Three-spin clusters in a Heisenberg magnet on an octahedron

Site i has spin sᵢ and spin vector Sᵢ (ħ = 1). Enclose the lowest eigenvalue E₀ of
  (a) H = 2S₁·S₂ − S₁·S₃ + 4S₁·S₄ + 2S₁·S₅ + 4S₂·S₃ − S₂·S₄ + 2S₂·S₆ + 4S₃·S₅ − S₃·S₆ − S₄·S₅ + 4S₄·S₆ + 2S₅·S₆, with all spins 1/2
  (b) H = −S₁·S₂ − S₁·S₃ + 3S₁·S₄ + 4S₁·S₅ − S₂·S₃ + 3S₂·S₄ + 4S₂·S₆ + 3S₃·S₅ + 3S₃·S₆ − S₄·S₅ − S₄·S₆ + 3S₅·S₆, with all spins 1/2

Bounds are rounded outwards (lower ones down, upper ones up). Percentages come from the rounded numbers as printed.

(a) Giving each term its own lowest eigenvalue, E₀ ≥ −19. On the doublets of three spins ½, the swaps 2Sᵢ·Sⱼ + ½ act as reflections in mirrors 60° apart. So a cluster with couplings u, v, w has the levels −(u + v + w)/4 ± R/2, with R² = u² + v² + w² − uv − uw − vw, and a quartet at (u + v + w)/4. Split H into these parts:
  (7/4)S₁·S₂ − S₁·S₃ + (7/4)S₂·S₃ has R² = 49/16 + 1 + 49/16 + 7/4 − 49/16 + 7/4 = 121/16, minimum −2
  (1/4)S₁·S₂ + (1/4)S₁·S₄ − S₂·S₄ has R² = 1/16 + 1/16 + 1 − 1/16 + 1/4 + 1/4 = 25/16, minimum −1/2
  2S₁·S₅ + 2S₃·S₅ has R² = 4 + 4 − 4 = 4, minimum −2
  (15/4)S₁·S₄ + (15/4)S₄·S₆ has R² = 225/16 + 225/16 − 225/16 = 225/16, minimum −15/4
  2S₂·S₃ + 2S₃·S₅ has R² = 4, minimum −2
  (1/4)S₂·S₃ + (1/4)S₂·S₆ − S₃·S₆ has R² = 25/16, minimum −1/2
  (7/4)S₂·S₆ + (7/4)S₅·S₆ has R² = 49/16 + 49/16 − 49/16 = 49/16, minimum −7/4
  −S₄·S₅ + (1/4)S₄·S₆ + (1/4)S₅·S₆ has R² = 1 + 1/16 + 1/16 + 1/4 + 1/4 − 1/16 = 25/16, minimum −1/2
The shared terms add up: 7/4 + 1/4 = 2 for S₁·S₂, S₅·S₆; 7/4 + 2 + 1/4 = 4 for S₂·S₃; 1/4 + 15/4 = 4 for S₁·S₄; 2 + 2 = 4 for S₃·S₅; 15/4 + 1/4 = 4 for S₄·S₆; 1/4 + 7/4 = 2 for S₂·S₆. So E₀ ≥ −13.

For an upper bound, take 3a − 3b + 2c + d, where a = (1,2)(3,5)(4,6), b = (1,4)(2,3)(5,6), c = (1,6)(2,5)(3,4), d = (1,2)(3,4)(5,6) are products of singlets (↑↓ − ↓↑)/√2. Between two of them, Sᵢ·Sⱼ is −3/4 or 3/4 times the overlap if their bonds link i to j in an odd or even number of steps, and otherwise 0. So
  ⟨a|H|a⟩ = (3/4)(−2 − 4 − 4) = −15/2
  ⟨a|b⟩ = −1/4, ⟨a|H|b⟩ = (−3/16)(−2 − 1 − 4 − 2 − 4 − 1 − 2 − 4 − 1 − 1 − 4 − 2) = 21/4
  ⟨a|c⟩ = −1/4, ⟨a|H|c⟩ = (−3/16)(−2 + 1 + 4 + 2 + 4 + 1 + 2 − 4 − 1 − 1 − 4 − 2) = 0
  ⟨a|d⟩ = 1/2, ⟨a|H|d⟩ = (3/8)(−2 − 4 − 1 − 1 − 4 − 2) = −21/4
  ⟨b|H|b⟩ = (3/4)(−4 − 4 − 2) = −15/2
  ⟨b|c⟩ = 1/4, ⟨b|H|c⟩ = (3/16)(−2 − 1 − 4 + 2 − 4 − 1 + 2 + 4 + 1 + 1 + 4 − 2) = 0
  ⟨b|d⟩ = −1/2, ⟨b|H|d⟩ = (−3/8)(−2 − 1 − 4 − 4 − 1 − 2) = 21/4
  ⟨c|H|c⟩ = (3/4)(0) = 0
  ⟨c|d⟩ = −1/2, ⟨c|H|d⟩ = (−3/8)(−2 + 2 + 2 − 2) = 0
  ⟨d|H|d⟩ = (3/4)(−2 − 2) = −3
and ⟨H⟩ = [9·(−15/2) − 18·(21/4) + 6·(−21/4) + 9·(−15/2) − 6·(21/4) − 3]/[9 − 18·(−1/4) + 12·(−1/4) + 6·(1/2) + 9 − 12·(1/4) − 6·(−1/2) + 4 + 4·(−1/2) + 1] = −197/17 ≤ −11.5882.

Hence −13 ≤ E₀ ≤ −11.5882, a gap of 12% of the trial energy's depth below the spectrum's mean (at 0). Numerically (uncertified) E₀ ≈ −11.5887, so the lower bound has over 99% of the slack.

(b) Term by term, E₀ ≥ −37/2. Split H into these parts:
  −S₁·S₂ + (1/4)S₁·S₅ has R² = 1 + 1/16 + 1/4 = 21/16, minimum 3/16 − √21/8
  −S₁·S₃ + (1/4)S₁·S₅ has R² = 21/16, minimum 3/16 − √21/8
  3S₁·S₄ + (7/2)S₁·S₅ − S₄·S₅ has R² = 9 + 49/4 + 1 − 21/2 + 3 + 7/2 = 73/4, minimum −11/8 − √73/4
  −S₂·S₃ + (1/4)S₂·S₆ has R² = 21/16, minimum 3/16 − √21/8
  3S₂·S₄ + (15/4)S₂·S₆ − S₄·S₆ has R² = 9 + 225/16 + 1 − 45/4 + 3 + 15/4 = 313/16, minimum −23/16 − √313/8
  3S₃·S₅ + 3S₃·S₆ + 3S₅·S₆ has R² = 9 + 9 + 9 − 9 − 9 − 9 = 0, minimum −9/4
Here 1/4 + 1/4 + 7/2 = 4 for S₁·S₅; 1/4 + 15/4 = 4 for S₂·S₆. So E₀ ≥ −10.5660.

For an upper bound, take 2a + 2b + c, where a = (1,4)(2,6)(3,5), b = (1,5)(2,4)(3,6), c = (1,5)(2,6)(3,4). So
  ⟨a|H|a⟩ = (3/4)(−3 − 4 − 3) = −15/2
  ⟨a|b⟩ = 1/4, ⟨a|H|b⟩ = (3/16)(−1 − 1 − 3 − 4 − 1 − 3 − 4 − 3 − 3 − 1 − 1 + 3) = −33/8
  ⟨a|c⟩ = 1/2, ⟨a|H|c⟩ = (3/8)(−1 − 3 − 4 − 4 − 3 − 1) = −6
  ⟨b|H|b⟩ = (3/4)(−4 − 3 − 3) = −15/2
  ⟨b|c⟩ = 1/2, ⟨b|H|c⟩ = (3/8)(−4 − 1 − 3 − 4 − 3 − 1) = −6
  ⟨c|H|c⟩ = (3/4)(−4 − 4) = −6
and ⟨H⟩ = [4·(−15/2) + 8·(−33/8) + 4·(−6) + 4·(−15/2) + 4·(−6) − 6]/[4 + 8·(1/4) + 4·(1/2) + 4 + 4·(1/2) + 1] = −49/5 = −9.8.

Hence −10.5660 ≤ E₀ ≤ −9.8, a gap of 7.8% of the trial energy's depth below the spectrum's mean (at 0). Numerically E₀ ≈ −9.9147, so the lower bound has 85% of the slack.